⁴¹Cl in the d3/2–f7/2 shell model with a contact force, spin 5/2

⁴¹Cl is modelled as one proton and eight neutrons outside an inert ³²S core, in the finite basis of the orbits 0d3/2 and 0f7/2 at ε = 0 and 2.9 MeV. They interact only through the contact force −C b³ δ(r₁ − r₂), for oscillator orbitals of length b, with C = 100 MeV for pairs of isospin 0 and 80 MeV for isospin 1. Bound E, the lowest of the 76 levels with spin I = 5/2 and either parity.

Bounds are rounded outwards (lower ones down, upper ones up). Gaps come from the printed numbers.

Diagonal elements of the interaction V, in MeV:
d3/2–d3/2, J = 0…3: −2.67, −2.00, −0.53, −2.00
d3/2–f7/2, J = 2…5: −4.49, −1.50, −1.00, −1.90 (T = 0) and 0, −0.40, 0, −1.27 (T = 1)
f7/2–f7/2, J = 0…7: −3.89, −2.55, −0.93, −1.20, −0.45, −1.14, −0.23, −1.98
Between J = 0 pairs in d3/2, f7/2, V ≈ [−2.67, −2.96; −2.96, −3.89].

Average over all determinants of protons (d3/2)¹, neutrons (d3/2)⁴ (f7/2)⁴. Pair counts times means of the unrounded V, isospin 0 then 1, are 2.5·(−2.000) + 7.5·(−0.889) for d3/2–d3/2, 2·(−1.964) + 18·(−0.524) for d3/2–f7/2 and 6·(−0.556) for f7/2–f7/2. With Σε = 11.6, this centroid, taken without regard to spin, is −16.76.

H is the sum over 36 pairs of V + (ε₁ + ε₂)/8, whose lowest eigenvalues, with their (J, T), are at least −5.891 (0⁺, 1), −4.128 (2⁻, 0), −3.721 (1⁺, 0) and −2.220 (3⁺, 0). So E ≥ 36·(−5.891) ≥ −212.08. By Sasaki's bound one pair state holds at most (9 − 1)/2 = 4 pairs, so filling the multiplets gives E ≥ 12·(−5.891) + 20·(−4.128) + 4·(−3.721) ≥ −168.14.

Minimizing ⟨H⟩ over two-body density matrices that obey necessary conditions gives a lower bound. Coupled to good angular momentum, the matrix has 24 entries, with ⟨I²⟩ = 35/4 (which fixes the spin only on average) and ⟨T²⟩ ≥ 63/4. D, Q and G require ⟨O†O⟩ ≥ 0 for O = aa, a†a† and a†a, and T1 and T2 require ⟨O†O + OO†⟩ ≥ 0 for a†a†a† and a†a†a, in blocks labelled by the rank, parity and isospin of O. Where a row's optimum clearly violates a block not yet imposed, one is named. The last row gives up isospin averaging, to fix exactly Z = 1 valence proton.
conditions | blocks, largest size | E ≥ | gap | violated eigenvalue | time
D | 16, 2 | −128.98 | 3770% | G(1⁺, 0): −3.4 | 10 ms
DQ | 32, 2 | −122.48 | 3546% | G(1⁺, 0): −2.3 | 20 ms
DG | 40, 2 | −30.85 | 386% | T2(3/2⁺, 1/2): −0.20 | 30 ms
DQG | 56, 2 | −30.85 | 386% | T2(3/2⁺, 1/2): −0.20 | 40 ms
+T1 | 89, 7 | −30.38 | 370% | T2(3/2⁺, 1/2): −0.11 | 60 ms
+T2 | 128, 20 | −27.50 | 270% | – | 0.2 s
+sharp Z | 142, 40 | −23.49 | 132% | – | 0.9 s
From above, diagonalization in the better parity sector (245 states, 70 ms) gives −19.66. So −23.49 ≤ E ≤ −19.66 MeV, with the lower bound from the +sharp Z row, whose own certificate isn't printed. Gaps to that upper bound are shares of 2.90 MeV, the trial state's gain below the centroid.

In the trial state, the DQG certificate's squares make up its gap of 11.19 MeV (G 61%, D 39%). Of its 24 G blocks, these matter most. Listed, from unrounded values, are the lowest eigenvalue at the DQ optimum, the MeV lost if the block is dropped, its squares' value in the trial state, and the main transitions in its leading square.
block | eigenvalue | loss | value | transitions
(2⁻, 0) | −1.93 | 9.0 | 1.01 | 85% f7/2→d3/2, 15% d3/2→f7/2
(3⁺, 0) | −2.06 | 5.7 | 2.12 | 86% f7/2→f7/2, 14% d3/2→d3/2
(1⁺, 0) | −2.29 | 4.7 | 1.12 | 81% d3/2→d3/2, 19% f7/2→f7/2
(4⁻, 0) | −1.26 | 2.0 | 0.41 | 94% f7/2→d3/2, 6% d3/2→f7/2
(5⁺, 0) | −0.72 | 2.0 | 1.60 | 100% f7/2→f7/2
(2⁺, 0) | 1.46 | 0.15 | 0.12 | 100% d3/2→d3/2
(5⁻, 0) | −1.21 | 0.11 | 0.16 | 70% f7/2→d3/2, 30% d3/2→f7/2
(3⁻, 0) | −1.45 | 0.065 | 0.29 | 80% f7/2→d3/2, 20% d3/2→f7/2

The orbits' occupations (uncertified), and the number of pairs in the fullest J = 0 isotriplet:
optimum | d3/2 | f7/2 | pairs
DQ | 4.00 | 5.00 | 18.37
DQG | 4.45 | 4.55 | 2.22
+T1 | 4.21 | 4.79 | 2.38
+T2 | 4.50 | 4.50 | 2.17
diagonalization | 4.84 | 4.16 | 1.25

The lowest level of each of these spins, with the same H, has these two lower bounds and upper bound:
I | DQG | +T2, proton number fixed exactly | E ≤
1/2 | −31.26 | −23.61 | −19.71
3/2 | −31.11 | −23.74 | −23.50
5/2 | −30.85 | −23.49 | −19.66
7/2 | −30.48 | −23.05 | −19.71
9/2 | −29.98 | −22.42 | −19.32
11/2 | −29.37 | −21.56 | −19.15
13/2 | −28.65 | −20.48 | −18.80
These figures can't order I = 1/2 against I = 3/2. Above the I = 3/2 level, I = 7/2 lies at 0.45 to 4.03, I = 5/2 lies at 0.01 to 4.08 and I = 9/2 lies at 1.08 to 4.42 MeV, and I = 11/2 and 13/2 lie above it too. A mixture of the I = 3/2 and 13/2 trial states has the same ⟨I²⟩ as I = 5/2 and an energy of at most −22.97, so no further positivity condition could lift that spin's bound above that energy.